Temple's inequality by Wick ordering in two dimensions

(a) A particle in two dimensions has H = −∇² + V with V = x⁴/5 + x²y² + y⁴/5 + x² (ħ²/2m = 1). E₀ is its lowest energy. Enclose E₀ from the mean and variance of H in a Gaussian.
(b) As in (a), with V = x⁴/5 + x²y² + y⁴/5 + x² + y².
(c) As in (a), with V = x⁴/5 + x²y² + y⁴/5 + x² + 4y².

Bounds are rounded outwards (lower ones down, upper ones up), and energy variances are rounded up. Gaps and percentages come from the rounded numbers as printed.

(a) The ground state is unchanged by every reversal of coordinates that keeps V; let E₁ be the next such level. With V₀ = 16x²/9 + y²,
  V − V₀ = (1/5)(x² + 5y²/6 − 35/18)² + (11/180)(y² − 95/33)² + 2x²y²/3 − 125/99
V₀'s first such excited state is the one that grows as y² times its Gaussian, at 4/3 + 1 + 2 + 2 = 19/3, so E₁ ≥ 19/3 − 125/99 > 5 = ρ. If E₁ ≥ ρ, then (H − E₀)(H − ρ) ≥ 0, so a state of mean energy η < ρ and variance σ² gives Temple's bounds η − σ²/(ρ − η) ≤ E₀ ≤ η.

If a Gaussian φ² gives x the variance α, the Wick powers :x²: = x² − α, :x³: = x³ − 3αx and :x⁴: = x⁴ − 6αx² + 3α² are orthogonal, with ⟨(:xⁿ:)²⟩ = n!αⁿ. Mixed powers are their products. In them, the constant term of Hφ/φ is η and the rest gives σ².

Take φ = e^(−x² − y²/2), with variances (1/4, 1/2). Then
  Hφ/φ = x⁴/5 + x²y² + y⁴/5 − 3x² − y² + 3
    = (1/5):x⁴: + :x²y²: + (1/5):y⁴: − (11/5):x²: − (3/20):y²: + 33/16
  σ² = (1/5)²(3/32) + (1/16) + (1/5)²(3/2) + (11/5)²(1/8) + (3/20)²(1/2) ≤ 0.743
with 81% of that from :x²:. So η = 33/16 and E₀ ≥ 33/16 − 0.743/(5 − 33/16) > 1.809.

Take φ = e^(−3x²/4 − y²/2), with variances (1/3, 1/2). Then
  Hφ/φ = x⁴/5 + x²y² + y⁴/5 − 5x²/4 − y² + 5/2
    = (1/5):x⁴: + :x²y²: + (1/5):y⁴: − (7/20):x²: − (1/15):y²: + 59/30
  σ² = (1/5)²(8/27) + (1/9) + (1/5)²(3/2) + (7/20)²(2/9) + (1/15)²(1/2) ≤ 0.213
with 52% of that from :x²y²:. So η = 59/30 and E₀ ≥ 59/30 − 0.213/(5 − 59/30) = 51773/27300 > 1.896.

So 1.896 ≤ E₀ ≤ 1.967, a gap of 3.7% of the zero-point energy. Numerically (uncertified) E₀ ≈ 1.9443. On the same scale the lower bounds 1.809 and 1.896 miss it by 7.0% and 2.5%, and the upper bounds 2.063 and 1.967 by 6.1% and 1.2%.

(b) With V₀ = 9x²/4 + 9y²/4,
  V − V₀ = (1/5)(x² + y² − 25/8)² + 3x²y²/5 − 125/64
V₀'s first such excited state is the one that grows as x² times its Gaussian, at 3/2 + 3/2 + 3 + 3 = 9, so E₁ ≥ 9 − 125/64 > 7 = ρ.

Take φ = e^(−3x²/4 − 3y²/4), with variances (1/3, 1/3). Then
  Hφ/φ = x⁴/5 + x²y² + y⁴/5 − 5x²/4 − 5y²/4 + 3
    = (1/5):x⁴: + :x²y²: + (1/5):y⁴: − (31/60):x²: − (31/60):y²: + 217/90
  σ² = (1/5)²(8/27) + (4/81) + (1/5)²(8/27) + (31/60)²(2/9) + (31/60)²(2/9) ≤ 0.192
with 31% of that from :x²:. So η = 217/90 and E₀ ≥ 217/90 − 0.192/(7 − 217/90) > 2.3692.

Take φ = e^(−2x²/3 − 2y²/3), with variances (3/8, 3/8). Then
  Hφ/φ = x⁴/5 + x²y² + y⁴/5 − 7x²/9 − 7y²/9 + 8/3
    = (1/5):x⁴: + :x²y²: + (1/5):y⁴: + (17/360):x²: + (17/360):y²: + 2297/960
  σ² = (1/5)²(243/512) + (81/1024) + (1/5)²(243/512) + (17/360)²(9/32) + (17/360)²(9/32) ≤ 0.119
with 66% of that from :x²y²:. So η = 2297/960 and E₀ ≥ 2297/960 − 0.119/(7 − 2297/960) > 2.3668.

So 2.3692 ≤ E₀ ≤ 2.3928, a gap of 0.99% of the zero-point energy. Numerically (uncertified) E₀ ≈ 2.38407. On the same scale the lower bounds 2.3692 and 2.3668 miss it by 0.62% and 0.72%, and the upper bounds 2.4112 and 2.3928 by 1.1% and 0.37%.

(c) With V₀ = 9x²/4 + 4y²,
  V − V₀ = (1/5)(x² − 25/8)² + y⁴/5 + x²y² − 125/64
V₀'s first such excited state is the one that grows as x² times its Gaussian, at 3/2 + 2 + 3 + 3 = 19/2, so E₁ ≥ 19/2 − 125/64 > 15/2 = ρ.

Take φ = e^(−3x²/4 − y²), with variances (1/3, 1/4). Then
  Hφ/φ = x⁴/5 + x²y² + y⁴/5 − 5x²/4 + 7/2
    = (1/5):x⁴: + :x²y²: + (1/5):y⁴: − (3/5):x²: + (19/30):y²: + 157/48
  σ² = (1/5)²(8/27) + (1/36) + (1/5)²(3/32) + (3/5)²(2/9) + (19/30)²(1/8) ≤ 0.174
with 46% of that from :x²:. So η = 157/48 and E₀ ≥ 157/48 − 0.174/(15/2 − 157/48) > 3.2296.

Take φ = e^(−13x²/20 − 11y²/10), with variances (5/13, 5/22). Then
  Hφ/φ = x⁴/5 + x²y² + y⁴/5 − 69x²/100 − 21y²/25 + 7/2
    = (1/5):x⁴: + :x²y²: + (1/5):y⁴: − (17/14300):x²: − (653/3575):y²: + 66477/20449
  σ² = (1/5)²(15000/28561) + (625/20449) + (1/5)²(1875/29282) + (17/14300)²(50/169) + (653/3575)²(25/242) ≤ 0.0576
with 53% of that from :x²y²:. So η = 66477/20449 and E₀ ≥ 66477/20449 − 0.0576/(15/2 − 66477/20449) > 3.2373.

So 3.2373 ≤ E₀ ≤ 3.2509, a gap of 0.42% of the zero-point energy. Numerically (uncertified) E₀ ≈ 3.24664. On the same scale the lower bounds 3.2296 and 3.2373 miss it by 0.52% and 0.29%, and the upper bounds 3.2709 and 3.2509 by 0.75% and 0.13%.